A moment hierarchy for spins 1/2 on a rhombicuboctahedron

All 24 sites have spin s = 1/2. H = Σ J Sᵢ·Sⱼ over 48 bonds:
J = 1 on the path 1–2–…–24, 1–3, 1–5, 1–17, 2–10, 2–16, 3–9, 4–6, 4–8, 5–23, 6–22, 7–12, 7–21, 8–12, 9–11, 10–15, 11–14, 13–20, 13–21, 14–19, 15–19, 16–18, 17–23, 18–24, 20–24, 22–24
It has 1.7×10⁷ states and 48 site symmetries. Enclose its ground-state energy E₀.

Bounds are rounded outwards (lower ones down, upper ones up). Gaps and percentages come from the printed bounds.

Luttinger–Tisza. The matrix J has det(x − J) = x⁴(x + 3)²(x + 1)⁶(x − 1)²(x − 3)³(x − 4)(x² + x − 4)³. Its lowest eigenvalue is −3 (2-fold), so J + μ ⪰ 0 for μ = 3. Then H + ½Σ μSᵢ² is a sum of squares, and E₀ ≥ −½Σ μ s(s+1) = −½(24×3×0.75) ≥ −27.000. With s² instead, unentangled states have ⟨H⟩ ≥ −9.000.

Or split H into solvable pieces and their symmetry images, and add up the minima. S(A) sums the spins on the sites A:
  0.5 S₁·S(2,3,5,17) ≥ −0.5×(1/2)×(2 + 1) = −0.75 [24 images]
Pairs in several pieces get their full J: 2×0.5 = 1 on 1–2, 1–5 (and pairs equivalent by symmetry). So E₀ ≥ −24×0.75 = −18. Luttinger–Tisza's optimum would make 0.5 S₁·S(2,3,5,17) ≈ −1.12, below its minimum.

Singlets on 1–17, 2–16, 3–4, 5–23, 6–22, 7–21, 8–12, 9–11, 10–15, 13–20, 14–19, 18–24 give E₀ ≤ −12×0.75 = −9.

Matrix-product states of spin 0 keeping 10, 30, 100 and 300 multiplets (9 s) certify E₀ ≤ −13.405, −14.062, −14.223 and −14.229. From below, minimize ⟨H⟩ over moments that obey ⟨O†O⟩ ≥ 0 for O in a growing span of operators, and two commutator conditions that any ground state meets. Quadratics are Sᵢ·Sⱼ, Sᵢ×Sⱼ and the symmetric traceless tensors SᵢᵃSⱼᵇ. Gaps are relative to the best trial energy, −14.229:
  the identity and the 24 spins, which is Luttinger–Tisza with the best μ (11 moments, <0.1 s): E₀ ≥ −27.000, gap 90%
  + quadratics on the 48 bonds (100 moments, 0.2 s): E₀ ≥ −15.040, gap 5.7%
  + quadratics on 132 pairs within distance 2 (454 moments, 1 s): E₀ ≥ −14.910, gap 4.8%
  + quadratics on all 276 pairs (755 moments, 5 s): E₀ ≥ −14.666, gap 3.1%
  + ⟨[H, Sᵢ·Sⱼ×Sₖ]⟩ = 0 (755 moments, 4 s): E₀ ≥ −14.636, gap 2.9%
  + ⟨[O†, [H, O]]⟩ ≥ 0 (755 moments, 15 s): E₀ ≥ −14.531, gap 2.1%
  + Sᵢ(Sⱼ·Sₖ) and Sᵢ·Sⱼ×Sₖ on connected sites (2632 moments, 26 s): E₀ ≥ −14.322, gap 0.65%
So −0.5968 ≤ E₀/24 ≤ −0.5928. Entanglement gains at least −9 + 14.229 = 5.229, and the enclosure's width, 0.093, is 1.8% of that.

The quadratics gain 12.334 in reaching −14.666. That bound falls to −14.894 (2% of the gain lost) without Sᵢ·Sⱼ, falls to −14.829 (1% of the gain lost) without Sᵢ×Sⱼ and falls to −14.684 (under 1% of the gain lost) without the tensors.

Uncertified mean ⟨Sᵢ·Sⱼ⟩ in the last relaxation (trial state in brackets), for 240 of the 276 pairs:
  distance 1: −0.168 (−0.162) on 24 pairs like 1–2, −0.429 (−0.431) on 24 pairs like 1–5
  distance 2: 0.113 (0.112) on 24 pairs like 1–4, 0.080 (0.076) on 48 pairs like 1–6, 0.226 (0.227) on 12 pairs like 1–23
  distance 3: −0.059 (−0.053) on 24 pairs like 1–7, −0.077 (−0.075) on 48 pairs like 1–8
  distance 4: 0.090 (0.083) on 24 pairs like 1–12
  distance 5: −0.087 (−0.081) on 12 pairs like 1–13
The pieces' gap of 27% arises as the trial state's unrounded correlations give 0.5 S₁·S(2,3,5,17) ≈ −0.59 against −0.75.

With ⟨H⟩ at most the trial energy, quadratics and commutators certify that in any ground state ⟨Sᵢ·Sⱼ⟩, averaged over the 24 pairs like 1–2, is in [−0.21, −0.141], out of [−0.75, 0.25]. Likewise S(S+1) ≤ 2.3, so the total spin is at most 1.